Choosing N-representability conditions beyond P, Q and G: 7 electrons in 7 orbitals of CH₂=CHCH₂···H···F with H1 1.49 Å from C2 and 1.05 Å from F

The reacting complex CH₂=CHCH₂···H···F, with H1 1.49 Å from C2 and 1.05 Å from F, in a straight line. Bond lengths in Å: C3–C4 1.32; C3–H7 1.08. We keep 7 electrons in 7 localized ROHF/6-31G* orbitals of the doublet, and freeze the other 26. Filled in the mean field: 1 = σ(H1–F), 2 = σ(C3–H7), 3 = π(C3–C4). Half filled: 4 = sp(C2). Empty: 5 = π*(C3–C4), 6 = σ*(C2–H1–F), 7 = σ*(C3–H7).

H = Σ h_pq E_pq + ½ Σ (pq|rs)(E_pq E_rs − δ_qr E_ps), where E_pq = a_p†a_q + b_p†b_q, and a and b annihilate up and down electrons. Our bounds are for this finite model, defined by these rounded integrals, with h_pq = h_qp, (pq|rs) = (qp|rs) = (rs|pq) and all others zero. Repulsion integrals under 10 were replaced by their mean field. All energies are in millihartree.
h11 = −2788, h22 = −2728, h33 = −2170, h44 = −2099, h55 = −1877, h66 = −1708, h77 = −1805, h12 = −4, h13 = −55, h14 = −7, h16 = 13, h23 = −3, h24 = 13, h27 = −170, h34 = −79, h35 = −294, h36 = 16, h45 = 39, h46 = 77, h56 = −31, h57 = 2, h67 = −24
(11|11) = 837, (11|22) = 177, (11|33) = 169, (11|44) = 366, (11|55) = 165, (11|66) = 657, (11|77) = 174, (22|22) = 701, (22|33) = 371, (22|44) = 248, (22|55) = 402, (22|66) = 201, (22|77) = 649, (33|33) = 438, (33|44) = 263, (33|55) = 454, (33|66) = 197, (33|77) = 371, (44|44) = 495, (44|55) = 261, (44|66) = 429, (44|77) = 247, (55|55) = 498, (55|66) = 193, (55|77) = 403, (66|66) = 640, (66|77) = 199, (77|77) = 652
(14|14) = 63, (16|16) = 157, (23|23) = 17, (25|25) = 25, (27|27) = 158, (34|34) = 33, (35|35) = 125, (37|37) = 12, (45|45) = 22, (46|46) = 84, (57|57) = 19
(11|14) = −124, (11|16) = 75, (11|34) = 41, (11|35) = 18, (11|36) = −18, (11|45) = −30, (11|46) = −136, (22|14) = 21, (22|16) = −12, (22|24) = −16, (22|34) = −15, (22|35) = 113, (22|46) = 26, (33|14) = 25, (33|16) = −11, (33|27) = 75, (33|34) = −39, (33|35) = 18, (33|45) = 21, (33|46) = 34, (44|13) = 15, (44|14) = 40, (44|16) = −19, (44|27) = 32, (44|34) = 65, (44|35) = 23, (44|36) = 18, (44|45) = −49, (44|46) = 61, (44|47) = −10, (44|56) = −16, (55|13) = −10, (55|14) = 25, (55|16) = −10, (55|27) = 90, (55|34) = −45, (55|35) = 16, (55|45) = 27, (55|46) = 35, (66|13) = 16, (66|14) = −33, (66|16) = −33, (66|27) = 15, (66|34) = 57, (66|35) = 23, (66|45) = −41, (66|46) = −71, (77|14) = 21, (77|16) = −11, (77|24) = −14, (77|34) = −15, (77|35) = 111, (77|46) = 27
(13|16) = −10, (14|16) = −74, (14|46) = 48, (16|46) = −20, (23|25) = 20, (23|37) = 12, (23|57) = 15, (25|37) = 14, (25|57) = 19, (27|35) = 38, (34|35) = 21, (34|45) = −22, (34|46) = 13, (35|45) = −31, (36|46) = 17, (37|57) = 14, (45|46) = −10, (46|56) = −10

How cheaply can we bound the energy E of the lowest doublet to within 4? The variational 2-RDM (two-electron reduced density matrix) lower bound, or bootstrap, is a semidefinite program. Its unknowns are the one- and two-body moments (expectation values), and it minimizes ⟨H⟩ under conditions that the true state meets. The moments that it finds, the minimizer, need not be those of any state. They can be taken real, and averaged over spin rotations. For an open shell, averaging over rotations makes the program smaller but the bound weaker. We start with the sum rules ⟨N⟩ = 7, ⟨E_pq N⟩ = 7⟨E_pq⟩ and ⟨S²⟩ = ¾, and with ⟨O†O⟩ ≥ 0 for every O that removes two electrons (the P condition), adds two (Q) or moves one (G). At each step we try further conditions, going on to larger ones, up to a limit, if none gains much. We shortlist them by their results, and from that list keep the cheapest that meets the target, or else the cheapest that gains at least two thirds as much as the best.

For orbital 1, say, α1 = a1†a1, β1 = b1†b1, α1′ = 1 − α1, n1 = E11, m1 = 2 − n1, q1 = n1 − 1, S1 is its spin, and z1, s1 and d1 project on zero, single and double occupation. A configuration lists the number of electrons in each orbital. The upper bound comes from a truncated configuration-interaction (CI) trial state, here CISD (up to two electrons moved from 2221000), at −11063.00. Its main configurations, with their weights rounded down, are 2221000 94.3%, 2201200 2.5%, 2211100 0.80%, 2021002 0.67%, 0221020 0.49%, 1221010 0.30%. We build several such states with the help of full CI, which is affordable here, and pick one with a small error. Full CI also guides the search, by showing how much is left to gain. Numbers are computed in floating point unless they are called proved. Proved bounds are rounded outwards. Unproved energies and gains can be off by 1 in their last digit, as we round them so that they add up. Working uses the printed numbers, an expectation value given without working uses the unrounded moments, and a 0 may be a small number rounded.

Step 1. P, Q and G give −11072.69, which leaves a gap of 9.69. We show a few of the moments, rounded, in units of 10⁻⁴. We mostly pick ones that differ a lot from the trial state's, or that a test below depends on.
moment | meaning | trial state | minimizer
d6 | σ*(C2–H1–F) doubly occupied | 51 | 98
m3 | holes in π(C3–C4) | 666 | 873
m1n6 | holes in σ(H1–F) times electrons in σ*(C2–H1–F) | 264 | 370
n5n6 | electrons in π*(C3–C4) times electrons in σ*(C2–H1–F) | 1 | 226
q4n6 | excess electrons in sp(C2) times electrons in σ*(C2–H1–F) | 13 | −68
S4·S6 | spin correlation of sp(C2) and σ*(C2–H1–F) | −20 | −56
E53² | a pair from π(C3–C4) to π*(C3–C4) | −3101 | −3458
Against the trial state, the minimizer changes the terms of H that move no electrons by +18.3. Among the others, it saves most on moving a pair from π(C3–C4) to π*(C3–C4) (−4.5), then a pair from σ(C3–H7) to σ*(C3–H7) (−3.6), then a pair from σ(H1–F) to σ*(C2–H1–F) (−3.2).

To find the numbered tests, we scan thousands of simple inequalities at the minimizer, and pick a few that it breaks, favouring short ones with a large estimated gain.

(1) The spin of sp(C2) can couple to σ*(C2–H1–F) only while that holds one electron, and S4·S6 is −¾ in a singlet and ¼ in a triplet. So S4·S6 ≥ −¾ s6.
⟨¾ s6 + S4·S6⟩ = ¾(5) + (−56) ≈ −52, which is impossible. The trial state gives 16.8.

Erdahl's T1 condition is ⟨O†O + OO†⟩ ≥ 0 for any sum O of products of three annihilators. The three-body terms cancel.
(2) This tests the spins and occupations of σ(H1–F), sp(C2) and σ*(C2–H1–F) with the T1 operators u = a1a4b6 and v = a1b4a6, writing (u,v) for ⟨u†v + vu†⟩.
(u,u) = ⟨α1α4β6 + α1′α4′β6′⟩ = ⟨α1′ − α1′α4 − α1′β6 + α4β6⟩ = 108 − 72 − 94 + 52 = −6, which is already impossible
(v,v) = ⟨α1β4α6 + α1′β4′α6′⟩ = ⟨α1′ − α1′β4 − α1′α6 + β4α6⟩ = 108 − 34 − 92 + 52 = 34
(u,v) = ⟨−a4†b6†b4a6⟩ = −37
For O = u + v, (O,O) = −6 + 34 + 2(−37) = −46, which is impossible. The trial state gives 3.6.

(3) Let T = S1 + S4 + S6, the spin of σ(H1–F), sp(C2) and σ*(C2–H1–F), and X = s4 − s1 − s6. If just 4 is singly occupied, X = 1 and a spin is left over, so T² ≥ ¾. Otherwise X ≤ 0. So T² ≥ ¾X.
⟨T² − ¾X⟩ = ⟨(3/2) s1 + (3/2) s6 + 2 S1·S4 + 2 S1·S6 + 2 S4·S6⟩ = (3/2)(27) + (3/2)(5) + 2(−57) + 2(3) + 2(−56) = −172, which is impossible. The trial state gives 83.

T2 is like T1, but for products of a creator followed by two annihilators. Braces limit O to some orbitals. Three sets in braces give the orbitals for each of O's three factors. Doublet or quartet limits O to that spin. We can ask that a few orbitals have a positive reduced density matrix, with only the electron numbers and spins that the other orbitals can complete. Its higher moments are new unknowns, shared with any other condition on those orbitals.
A condition's cost is its number of Lagrange multipliers: one for an equation or inequality, and r(r + 1)/2 for each spin block with r rows, which makes 3724 for P, Q and G. Its least eigenvalue is that of its matrix at the current minimizer, in the moments' units, with a row for each distinct product of operators. Its gain is the rise in the bound when we add it and solve again. A density matrix has a row for each allowed state. Higher moments are chosen to make the least eigenvalue as large as possible, even where kept conditions share them.
To search for good orbitals for a type of condition, we estimate the gains of many choices, solve with up to three of the most promising, and list the best. Other candidates may just take the orbitals of a numbered test. In all we solve with 14 conditions, and list 7.
condition | cost | least eigenvalue | gain
(1) for every choice of orbitals | 42 | – | 0.82
(3) for every choice of orbitals | 105 | – | 0.35
(2) for every choice of orbitals | 105 | – | 0.92
density matrix of {1,4,6} | 105 | −3.5 | 2.47
T1 on {1,6}{4,6}{1,3,4} | 130 | −55 | 2.72
T1 on {1,3,4,6} | 220 | −55 | 2.83
quartet T2 on {4,5,6}†{1,4,6}{3,4,5,6} | 378 | −58 | 1.40
We keep the density matrix of {1,4,6}, and the gap falls to 7.22.

Step 2.
moment | meaning | trial state | minimizer
z2 | σ(C3–H7) empty | 69 | 94
m3n6 | holes in π(C3–C4) times electrons in σ*(C2–H1–F) | 4 | 238
n5n6 | electrons in π*(C3–C4) times electrons in σ*(C2–H1–F) | 1 | 229
S2·S4 | spin correlation of σ(C3–H7) and sp(C2) | −1 | 40
E53² | a pair from π(C3–C4) to π*(C3–C4) | −3101 | −3424

(4) W = S2·S3 − 2 S2·S5 vanishes unless σ(C3–H7) has an unpaired electron. If only orbital 3 has one too, W ≥ −¾, and if only 5 has, W ≥ −½. If both have, W is −¼ in the quartet and ¼ ± ½√7 in the doublets. So, rounding down, W ≥ −(9/8) s2.
⟨(9/8) s2 + S2·S3 − 2 S2·S5⟩ = (9/8)(8) + (−9) − 2(12) = −24, which is impossible. The trial state gives 1.9.

(5) X = β2′ + β4 + α7 − α2′ − β7 takes integer values, so X(X − 1) ≥ 0.
⟨½X(X − 1)⟩ = ⟨α2′ + β7 − α2′β2′ − α2′β4 + β2′β4 − α2′α7 + β2′α7 + α2′β7 − β2′β7 + β4α7 − β4β7 − α7β7⟩ = 98 + 97 − 94 − 65 + 39 − 96 + 91 + 91 − 96 + 40 − 58 − 89 = −42, which is impossible. The trial state gives 12. Mixing in 42/54 ≈ 78% of the trial state would repair it, so alone it can close at most that much of the gap.

A triangle inequality says that the probabilities of an occupation pattern on three spin orbitals and of its opposite have a nonnegative sum.
We solve with 15 conditions, and list 9.
condition | cost | least eigenvalue | gain
(4) alone | 1 | – | 0.11
(5) alone | 1 | – | 0.06
quartet T1 on {1,3,4,5,6} | 55 | −39 | 0.58
T2 on {2,3,4}†{2}{5,7} | 99 | −44 | 0.40
density matrix of {3,4,5} | 105 | −8.3 | 0.97
(4) for every choice of orbitals | 210 | – | 0.22
quartet T2 on {2,3,5,7} | 300 | −16 | 0.58
T1 on {2,3}{3,5,7}{2,4,5,7} | 480 | −56 | 1.82
all triangle inequalities | 728 | −23 | 0.19
We keep T1 on {2,3}{3,5,7}{2,4,5,7}, and the gap falls to 5.40.

Step 3. The unit is now 10⁻⁵.
moment | meaning | trial state | minimizer
d7 | σ*(C3–H7) doubly occupied | 676 | 761
m1m3 | holes in σ(H1–F) times holes in π(C3–C4) | 11 | 2228
m2n7 | holes in σ(C3–H7) times electrons in σ*(C3–H7) | 2864 | 3374
m3n6 | holes in π(C3–C4) times electrons in σ*(C2–H1–F) | 43 | 2250
E53² | a pair from π(C3–C4) to π*(C3–C4) | −31005 | −33388

(6) The spin of σ*(C3–H7) can't pair fully with σ(C3–H7) and π*(C3–C4) at once. They have spin j ≤ 1, and its product with a spin ½ is at least −(j + 1)/2. So S7·(S2 + S5) ≥ −s7.
⟨s7 + S2·S7 + S5·S7⟩ = 226 + (−73) + (−213) = −60, which is impossible. The trial state gives 12.2. So alone it can close at most 60/72.2 ≈ 83% of the gap.

(7) X = m2 − n7, or 2 less the electrons in σ(C3–H7) and σ*(C3–H7), takes integer values, so X² ≥ X.
⟨X⟩ = ⟨m2 − n7⟩ = 1913 − 1748 = 165
⟨X²⟩ = ⟨m2 + n7 + 2 z2 + 2 d7 − 2 m2n7⟩ = 1913 + 1748 + 2(827) + 2(761) − 2(3374) = 89
⟨½X(X − 1)⟩ = ½(89) − ½(165) = −38, which is impossible. The trial state gives 22.5. So alone it can close at most 38/60.5 ≈ 63% of the gap.

We solve with 15 conditions, and list 8.
condition | cost | least eigenvalue | gain
(7) alone | 1 | – | 0.05
(6) alone | 1 | – | 0.07
(7) for every choice of orbitals | 21 | – | 0.05
T1 on {3,4,5} | 37 | −412 | 0.53
density matrix of {2,5,7} | 105 | −3.3 | 0.23
density matrix of {3,4,5} | 105 | −42 | 0.60
quartet T1 on {1,3,4,5,6,7} | 210 | −278 | 0.55
T1 on {4,5}{1,3,4,5}{3,4,5,6} | 451 | −734 | 1.35
We keep T1 on {4,5}{1,3,4,5}{3,4,5,6}, and the gap falls to 4.05.

Step 4. The unit is now 10⁻⁴.
moment | meaning | trial state | minimizer
d7 | σ*(C3–H7) doubly occupied | 68 | 76
m1m3 | holes in σ(H1–F) times holes in π(C3–C4) | 1 | 113
m1n5 | holes in σ(H1–F) times electrons in π*(C3–C4) | 3 | 128
E53² | a pair from π(C3–C4) to π*(C3–C4) | −3101 | −3305
E74m4 | an electron from sp(C2) to σ*(C3–H7), times holes in sp(C2) | 2 | −36
Against the trial state, the minimizer changes the terms of H that move no electrons by +9.8. Among the others, it saves most on moving a pair from π(C3–C4) to π*(C3–C4) (−2.6), then a pair from σ(C3–H7) to σ*(C3–H7) (−2.2), then a pair from σ(H1–F) to σ*(C2–H1–F) (−2.0).

(8) This tests the amplitude for moving an electron from sp(C2) to σ*(C3–H7) with the T1 operators u = a2b4a7, v = a2a4b7 and w = a2a4b4.
(u,u) = ⟨α2β4α7 + α2′β4′α7′⟩ = ⟨α2′ − α2′β4 − α2′α7 + β4α7⟩ = 96 − 52 − 85 + 44 = 3
(v,v) = ⟨α2α4β7 + α2′α4′β7′⟩ = ⟨α2′ − α2′α4 − α2′β7 + α4β7⟩ = 96 − 52 − 82 + 44 = 6
(w,w) = ⟨α2α4β4 + α2′α4′β4′⟩ = ⟨α2′ − α2′α4 − α2′β4 + α4β4⟩ = 96 − 52 − 52 + 58 = 50
(u,v) = ⟨−a4†b7†b4a7⟩ = 1
(u,w) = ⟨a7†a4α2′ − a7†a4β4⟩ = 0 − 19 = −19
(v,w) = ⟨−b7†b4α2′ + b7†b4α4⟩ = −0 + 19 = 19
For O = 4u − 3v + 2w, (O,O) = 16(3) + 9(6) + 4(50) − 24(1) + 16(−19) − 12(19) = −254, which is impossible. The trial state gives 288.

(9) The spin of π*(C3–C4) can couple to σ*(C3–H7) only while that holds one electron. So S5·S7 ≥ −¾ s7.
⟨¾ s7 + S5·S7⟩ = ¾(21) + (−20) = −4.25, which is impossible. The trial state gives 1.5.

We solve with 15 conditions, and list 8.
condition | cost | least eigenvalue | gain
T1 on {2}{4}{4,7} | 7 | −9.2 | 0.02
density matrix of {5,7} | 15 | −0.76 | 0.04
quartet T1 on {2,4,5,6,7} | 55 | −5.2 | 0.05
density matrix of {2,5,7} | 105 | −0.24 | 0.13
density matrix of {2,4,7} | 105 | −0.97 | 0.05
T2 on {1,2,3,4,5,7}†{7}{2,5} | 378 | −14 | 0.11
quartet T2 on {2,3,4,5,7}†{2,5,7}{4,5,7} | 465 | −6.6 | 0.14
all triangle inequalities | 728 | −3.0 | 0.04
We keep quartet T1 on {2,4,5,6,7}, and the gap falls to 4.00.

T2′ extends T2 by letting each of its two squares add its own single annihilators, on any of the same orbitals, to O.
These four additions cost 1091, and meet the target, to these digits. Leaving out each addition in turn would lose 1.09, 1.57, 1.39 and 0.05. For comparison, P, Q and G would leave 3.18 with all of T1 at a cost of 6958, or 2.27 with all of T2′ at a cost of 74781.

For the member of the multiplet with Sz = S, which S₊ annihilates, instead of the average over rotations, P, Q and G alone would cost 10675 and leave an energy gap of 4.94.

For the conditions that we kept, the Lagrange multipliers write H as a constant plus terms with nonnegative expectation values (a sum-of-squares certificate, too long to print). Rounding them and the trial state, checking in exact arithmetic and rounding the result outwards proves −11067.00 ≤ E ≤ −11062.99. Strictly, that window is slightly wider than the target.
Evaluating the certificate in the trial state shows where the remaining gap is, rounded so as to add up: 0.58 in P, 0.32 in Q, 1.96 in G, 0.32 in the density matrix of {1,4,6}, 0.34 in T1 on {2,3}{3,5,7}{2,4,5,7}, 0.47 in T1 on {4,5}{1,3,4,5}{3,4,5,6} and 0.01 in quartet T1 on {2,4,5,6,7}. Full CI gives −11065.19, so 2.19 of the gap is the trial state's own error.